Ground-state bootstrap of three planar rotors with nematic coupling

The angles φⱼ have period 2π, and nⱼ = −i ∂/∂φⱼ has no cut-off. H = 2n₁² + n₂² + n₃² + V, with
  V = −4 cos φ₁ − 4 cos φ₂ − 4 cos φ₃ − 4 cos(2φ₁ − 2φ₂) − 4 cos(2φ₂ − 2φ₃).
Bound the ground energy E₀ on both sides.

Bounds are rounded outwards (lower ones down, upper ones up). Gaps and growth factors come from the printed numbers.

The ground state is invariant under (φ₁, φ₂, φ₃) → (−φ₁, −φ₂, −φ₃). For an angle θ, write i[H, θ] = 2κm with [θ, m] = i, and V′ = i[m, V]. The stationarity of m sin tθ is the recursion 2κt⟨m cos tθ m⟩ = ⟨V′ sin tθ⟩ − ½κt³⟨cos tθ⟩. For instance, at t = 1:
  θ = 2φ₁ − 2φ₂: κ = 12, m = (2n₁ − n₂)/6, V′ = (4 sin φ₁ − 2 sin φ₂ + 12 sin(2φ₁ − 2φ₂) − 4 sin(2φ₂ − 2φ₃))/3
    ⟨m cos θ m⟩ = (6 + ⟨cos(2φ₁ − φ₂)⟩ + 2⟨cos(φ₁ − 2φ₂)⟩ + 2⟨cos(2φ₁ − 2φ₃)⟩ − 18⟨cos(2φ₁ − 2φ₂)⟩ − 2⟨cos(3φ₁ − 2φ₂)⟩ − ⟨cos(2φ₁ − 3φ₂)⟩ − 6⟨cos(4φ₁ − 4φ₂)⟩ − 2⟨cos(2φ₁ − 4φ₂ + 2φ₃)⟩)/72
  θ = φ₁: κ = 2, m = n₁, V′ = 4 sin φ₁ + 8 sin(2φ₁ − 2φ₂)
    ⟨m cos θ m⟩ = 0.5 − 0.25⟨cos φ₁⟩ − 0.5⟨cos 2φ₁⟩ + ⟨cos(φ₁ − 2φ₂)⟩ − ⟨cos(3φ₁ − 2φ₂)⟩
  θ = 2φ₂ − 2φ₃: κ = 8, m = 0.25n₂ − 0.25n₃, V′ = sin φ₂ − sin φ₃ − 2 sin(2φ₁ − 2φ₂) + 4 sin(2φ₂ − 2φ₃)
    ⟨m cos θ m⟩ = (4 + ⟨cos(2φ₂ − φ₃)⟩ + ⟨cos(φ₂ − 2φ₃)⟩ + 2⟨cos(2φ₁ − 2φ₃)⟩ − 8⟨cos(2φ₂ − 2φ₃)⟩ − ⟨cos(3φ₂ − 2φ₃)⟩ − ⟨cos(2φ₂ − 3φ₃)⟩ − 2⟨cos(2φ₁ − 4φ₂ + 2φ₃)⟩ − 4⟨cos(4φ₂ − 4φ₃)⟩)/32

For a real periodic F, H is the local energy ε = (H exp F)/exp F plus a positive form in the operators ∂ⱼ − ∂ⱼF. Take
  F = 0.9 cos φ₁ + 1.4 cos φ₂ + 1.3 cos φ₃ + 0.2 cos(2φ₁ − 2φ₂) + 0.3 cos(2φ₂ − 2φ₃)
  ∂₁F = −0.9 sin φ₁ − 0.4 sin(2φ₁ − 2φ₂)
  ∂₂F = −1.4 sin φ₂ + 0.4 sin(2φ₁ − 2φ₂) − 0.6 sin(2φ₂ − 2φ₃)
  ∂₃F = −1.3 sin φ₃ + 0.6 sin(2φ₂ − 2φ₃)
  ε = −3.235 − 2.2 cos φ₁ − 2.6 cos φ₂ − 2.7 cos φ₃ + 0.81 cos 2φ₁ + 0.98 cos 2φ₂ + 0.845 cos 2φ₃ − 0.56 cos(2φ₁ − φ₂) − 0.72 cos(φ₁ − 2φ₂) − 0.78 cos(2φ₂ − φ₃) − 0.84 cos(φ₂ − 2φ₃) − 0.24 cos(2φ₁ − 2φ₃) − 1.6 cos(2φ₁ − 2φ₂) − 1.6 cos(2φ₂ − 2φ₃) + 0.72 cos(3φ₁ − 2φ₂) + 0.56 cos(2φ₁ − 3φ₂) + 0.84 cos(3φ₂ − 2φ₃) + 0.78 cos(2φ₂ − 3φ₃) + 0.24 cos(4φ₁ − 4φ₂) + 0.24 cos(2φ₁ − 4φ₂ + 2φ₃) + 0.36 cos(4φ₂ − 4φ₃)
A sum of squares proves ε ≥ −11.9, so E₀ ≥ −11.9.

At level L, an operator O combines products of up to L of V's exponentials, and of up to L − 1 with one nⱼ. Every state has ⟨O†O⟩ ≥ 0, and the ground state is stationary and has ⟨O†[H, O]⟩ ≥ 0 too. The least and greatest ⟨H⟩ that they allow bound E₀, by exactly checked semidefinite duals. The gap is from the lower bound to the best trial energy, relative to the zero-point energy, E₀ − min V ≈ 9.60.

L | operators | lower, from ⟨O†O⟩ alone | lower | upper | gap | seconds
1 | 14 | −11.95 | −11.45 | none | 0.11 | 0.1
2 | 94 | −10.4014 | −10.3997 | −2.13 | 2.8×10⁻⁴ | 47

Trial states give E₀ ≤ −9.86 (a product state) and E₀ ≤ −10.3970 (all |nⱼ| ≤ 9). With constraints left out at level 2:

restriction | lower | distance from the best trial energy grows by
⟨O†[H, O]⟩ ≥ 0 only at level 1, stationarity kept | −10.4008 | ×1.4
no new operator uses 2φ₁ − 2φ₂ | −10.415 | ×6.7
no new operator uses φ₂ | −10.438 | ×15

The constraints bound other means too. The last two columns are uncertified.

mean of | certified at level 2, with ⟨H⟩ ≤ the trial energy | an optimum of ⟨O†O⟩ ≥ 0 at level 1 | product state
cos(2φ₁ − 2φ₂) | [0.4536, 0.4569] | 0.54 | 0.37
cos(2φ₂ − 2φ₃) | [0.5492, 0.5522] | 0.60 | 0.46

The harmonic approximation min V + ½Σω, with min V ≈ −20 and ω ≈ 3.07, 7.44, 11.28, gives −9.105, which is provably too high.